Weighted clusters for the spin-1 bilinear-biquadratic model on a partly bond-decorated Union Jack lattice, J = (1, 1), b = 0.5

Spins 1 sit on the infinite Union Jack lattice with an extra site on each bond of one kind. Its 2D cell has four sites (A, B, C1, C2), and C1(0,1) is C1 shifted by (0,1) cells. Each cell's eight bonds form two symmetry classes:
class 1, J₁ = 1: A–C1, A–C1(0,1), A–C2, A–C2(−1,0) (making a connected net)
class 2, J₂ = 1: A–B, A–B(−1,0), A–B(0,−1), A–B(−1,−1) (original bonds, making a connected net)
H = Σ J [Sᵢ·Sⱼ + b (Sᵢ·Sⱼ)²] counts each bond once, with b = 0.5 and ħ = 1. Bound the ground-state energy per site, e.

Bounds are rounded outwards (lower ones down, upper ones up). Unless stated otherwise, gaps and percentages come from the printed numbers.

Let c₁, c₂ be the means of ⟨S·S⟩ over each class and q₁, q₂ those of ⟨(S·S)²⟩ over each class. Then e = c₁ + c₂ + 0.5 q₁ + 0.5 q₂. One bond has S·S = −2, −1, 1 at total spin 0, 1, 2, with levels 0, −0.5, 1.5. Term by term, e ≥ −2 × 0.5 = −1.0000.

Any state bounds e from above. These repeat a unit along the given cell vectors, perhaps with commuting or disjoint gates on top, so that interval arithmetic can evaluate them on the infinite lattice.
optimized unit | repeated by | e ≤
four unentangled spins | (1,0) (0,1) | 10⁻⁶
two 10-site clusters | (2,−3) (1,1) | −0.0792
two 10-site clusters joined by five 3-site gates | (2,−3) (1,1) | −0.1194

For Anderson's cluster bound, spread one cell's total couplings, 4 for c₁, 4 for c₂, 2 for q₁ and 2 for q₂, over the matching terms in a cluster, to make an operator W. Averaged over its symmetry copies, ⟨W⟩ = 4e in the ground state, so e ≥ λ/4 for its lowest eigenvalue λ. The weights can be tuned, and other terms added with weights that cancel over equivalent places, since neither changes that average. These are five of 38 clusters tried with tuned weights, each the best trade-off of bound and simplicity in its size range, except IV, picked as a weaker contrast:
I, A with four of its eight neighbours: A, C2, C2(−1,0), B(0,−1), B(−1,−1)
II, a class-2 bond with four of its ten neighbours: A, B, C2, C1(0,1), B(−1,0), B(0,−1)
III, a class-2 bond with six of its ten neighbours: A, B, C2, C1(0,1), B(−1,0), B(0,−1), C1, C2(−1,0)
IV, a class-2 square with four of its 15 neighbours: A, B, A(1,0), B(0,−1), C1, C1(1,0), C1(0,1), C1(1,1)
V, a class-2 bond with eight of its ten neighbours: A, B, C2, C1(0,1), A(1,0), A(0,1), B(−1,0), B(0,−1), C1, C2(−1,0)

The table has certified lower bounds on e, with the number of free weights in brackets. The gap is from a row's best bound to the best trial state's energy, relative to 1.4527, that state's depth below the infinite-temperature energy 4/3.
cluster | sites | bonds by class | equal weights | tuned weights | added pair terms | added four-site terms | gap | seconds
I | 5 | 2+2 | −0.3229 | none free | none free | none free | 14% | <0.1
II | 6 | 2+3 | −0.2681 | −0.2681 (2) | −0.2681 (4) | −0.2681 (5) | 10% | <0.1
III | 8 | 4+3 | −0.1905 | −0.1905 (4) | −0.1905 (16) | −0.1905 (70) | 4.9% | 0.3
IV | 8 | 4+4 | −0.3119 | none free | none free | none free | 13% | <0.1
V | 10 | 6+7 | −0.2583 | −0.1842 (10) | −0.1824 (24) | not run | 4.3% | 22
On V, tuned weights close 53% of the gap from −0.2583 and added pair terms 1.3%. The 6 sites of II beat the 8 of IV by 0.0438.

Number the sites of V from 1 to 10. Each row's terms share its weight evenly.
for | terms | equal weight | mean in a ground state of that W | tuned weight
c₁ | 1–3, 1–4 | 4/3 | −1.065 | 1.94
c₁ | 1–9, 1–10 | 4/3 | −1.103 | 1.91
c₁ | 3–5, 4–6 | 4/3 | −1.275 | 0.15
c₂ | 1–2 | 4/7 | −0.968 | 1.19
c₂ | 1–7, 1–8 | 8/7 | −1.033 | 2.32
c₂ | 2–5, 2–6 | 8/7 | −1.201 | 0.26
c₂ | 5–8, 6–7 | 8/7 | −1.250 | 0.23
q₁ | 1–3, 1–4 | 2/3 | 1.972 | 0.94
q₁ | 1–9, 1–10 | 2/3 | 1.995 | 0.92
q₁ | 3–5, 4–6 | 2/3 | 2.112 | 0.14
q₂ | 1–2 | 2/7 | 1.915 | 0.55
q₂ | 1–7, 1–8 | 4/7 | 1.958 | 1.07
q₂ | 2–5, 2–6 | 4/7 | 2.049 | 0.2
q₂ | 5–8, 6–7 | 4/7 | 2.104 | 0.18
Equal weights let c₂ be −1.250 on 5–8 but −0.968 on the equivalent 1–2. Tuning gives these two terms the weights 0.12 and 1.2, and both means become −1.133 in a mixture of the tuned W's lowest states. For total Sᶻ = 2, 3, 4, 5, 6, W's lowest levels are −0.7365, −0.7365, −0.7365, −0.7359, −0.7294, and no other sector goes below the least of them. With these rounded weights, interval Cholesky factorization proves W ≥ −0.7366, so e ≥ −0.1842.

That optimum still tells apart operators that the lattice makes equivalent. Added terms equalize the sets (a), (b) and (c) in turn, each the best of up to four tried, using six of the 14 further free weights.
set | added terms | mean just before its turn | weight
(a) | S·S on 2–3, 2–4 | 0.972 | −0.284
(a) | S·S on 3–8, 4–7 | 0.979 | 0.106
(a) | S·S on 7–10, 8–9 | 0.983 | 0.178
(b) | (S·S)² on 2–3, 2–4 | 1.019 | 0.311
(b) | (S·S)² on 3–8, 4–7 | 1.020 | 0.109
(b) | (S·S)² on 7–10, 8–9 | 1.014 | −0.42
(c) | S·S on 2–9, 2–10 | 0.973 | −0.227
(c) | S·S on 3–7, 4–8 | 0.978 | 0.062
(c) | S·S on 7–9, 8–10 | 0.982 | 0.165
The 14 earlier weights are now 1.967, 1.822, 0.211, 1.287, 2.108, 0.475, 0.13, 0.967, 0.841, 0.192, 0.626, 0.911, 0.356, 0.107. With this rounding, W ≥ −0.7313, so e ≥ −0.1829, a gain of 0.0013. With unrounded weights, the three steps bring 55%, 29% and 16% of the gain. The table's −0.1824 comes from a separate certificate, with all 24 free weights tuned to seven decimals.

The best lower bound is the table's entry for V with added pair terms, whose certificate isn't printed. So −0.1824 ≤ e ≤ −0.1194, which is 0.1194 to 0.1824 below the unentangled state's 0.
uncertified mean | optimum of cluster V | best trial state | difference × coefficient in e
c₁ | −1.0866 | −1.0955 | −0.0089
c₂ | −1.1312 | −1.0389 | 0.0923
q₁ | 2.0167 | 2.0345 | 0.0089
q₂ | 2.0543 | 1.9953 | −0.0295
The last column adds up to 0.0628, which differs from cluster V's gap of 0.0630 owing to rounding.

Retuning cluster III, without added terms, at other values of b gives these bounds, beside its uncertified means:
b | e ≥ | c₁ | c₂ | q₁ | q₂
−0.1 | −2.7249 | −1.10 | −1.19 | 2.12 | 2.23
0.1 | −1.8618 | −1.11 | −1.18 | 2.10 | 2.18
0.3 | −1.0147 | −1.10 | −1.17 | 2.06 | 2.12
0.7 | 0.5430 | −0.77 | −0.83 | 1.67 | 1.39
0.9 | 1.1152 | −0.54 | −0.75 | 1.44 | 1.24
1.3 | 1.9834 | −0.12 | −0.52 | 1.02 | 1.01
Used as a trial state at another b, the original ground state has energy e + (q₁ + q₂)(b − 0.5), which can't be below that row's bound. Since e ≤ −0.1194, b = 0.7 gives q₁ + q₂ ≥ (0.5430 + 0.1194)/0.2 ≥ 3.312 and b = −0.1 gives q₁ + q₂ ≤ (−2.7249 + 0.1194)/(−0.6) ≤ 4.343.